Temple and Schur bounds for Fe₄Ni as a four-armed star

Site 1 is Ni²⁺ (s = 1); sites 2, 3, 4, 5 are Fe³⁺ (s = 5/2). H = Σ J Sᵢ·Sⱼ over 4 bonds (model values, cm⁻¹):
J = 45 on 1–5
J = 40 on 1–2, 1–4
J = 30 on 1–3
Bound E(S), the lowest energy of total spin S, and find the ground state's spin.

Bounds are rounded outwards (lower ones down, upper ones up), and the squared elements w and the terms of Schur's sum are rounded up. Errors and differences come from the printed numbers.

With S(…) summing spins, H is H₀ = 40 S₁·S(2,3,4,5) plus V = −10 S₁·S₃ + 5 S₁·S₅. If S(2,5), S(2,4,5) and S(2,3,4,5) have spins a, b and c, H₀ has Kambe's levels ε = −20 c(c+1) + 20 S(S+1) − 40. Piece by piece,
  −10 S₁·S₃ ≥ −10×1×(5/2) = −25
  5 S₁·S₅ ≥ −5×1×(5/2 + 1) = −17.5
So V ≥ −25 − 17.5 = −42.5.

By Weyl, a sector's nth level is at least its nth ε − 42.5; ρ is this bound for n = 2. Its first Kambe state has ⟨H⟩ = η ≥ E, where each bond of V adds J × projection factors × the dot product of the groups it joins. V's squared elements w to other states follow from 6j symbols, and only nonzero ones are listed. Temple gives E ≥ η − Σw/(ρ − η) if η < ρ. The Schur complement gives E ≥ L if L < ρ and Σ w/(ε − 42.5 − L) ≤ η − L.

S = 9, 10 multiplets: (a, b, c) = (5, 15/2, 10) at ε = −440, (4, 13/2, 9) at −40, (5, 13/2, 9) at −40, (5, 15/2, 9) at −40, …
  η = −440 − 10×(1/4)×(−11) + 5×(1/4)×(−11) = −426.25, and ρ = −82.5.
  To (4, 13/2, 9) at −40: w = 5²×189/152 < 31.086
  To (5, 13/2, 9) at −40: w = 5²×63/152 < 10.362
  To (5, 15/2, 9) at −40: w = (−3×10 − 5)²×63/304 < 253.87
  Temple: E ≥ −426.25 − 295.318/343.75 ≥ −427.110.
  Schur: L = −427.107 works, as 31.086/344.607 + 10.362/344.607 + 253.87/344.607 ≤ 0.09021 + 0.03007 + 0.7367 = 0.85698 ≤ 0.857.

S = 8, 19 multiplets: (a, b, c) = (4, 13/2, 9) at ε = −400, (5, 13/2, 9) at −400, (5, 15/2, 9) at −400, (3, 11/2, 8) at −40, …
  η = −400 − 10×(5/18)×(−10) + 5×(2/9)×(−10) = −1150/3, between −383.3334 and −383.3333. The lowest ε is degenerate, so Weyl's E ≥ −442.5 stands.

S = 7, 31 multiplets: (a, b, c) = (3, 11/2, 8) at ε = −360, (4, 11/2, 8) at −360, (5, 11/2, 8) at −360, (4, 13/2, 8) at −360, …
  η = −360 − 10×(5/16)×(−9) + 5×(3/16)×(−9) = −340.3125. The lowest ε is degenerate, so Weyl's E ≥ −402.5 stands.

Diagonalization certifies −427.01292 ≤ E(9) ≤ −427.01291. Errors from that upper end, relative to η − E ≈ −426.25 + 427.01291 = 0.76291, with Schur and Ritz keeping the lowest Kambe states exactly:
  Weyl: ≥ −482.5 (7273%)
  Temple: ≥ −427.110 (13%)
  1 state: ≥ −427.107 (12%), ≤ −426.25 (100%)
  4 states: ≥ −427.01301 (0.013%), ≤ −427.0113 (0.21%)

For other spins Weyl gives E(6) ≥ −362.5 from (2, 9/2, 7), E(5) ≥ −322.5 from (1, 7/2, 6), E(4) ≥ −282.5 from (0, 5/2, 5), and no less for the rest. That leaves S = 8 and 9 open. With every sector diagonalized, E(9) ≤ −427.01291 and any other spin has E ≥ −395.4341, so 9 is lowest, by at least 31.57881 cm⁻¹.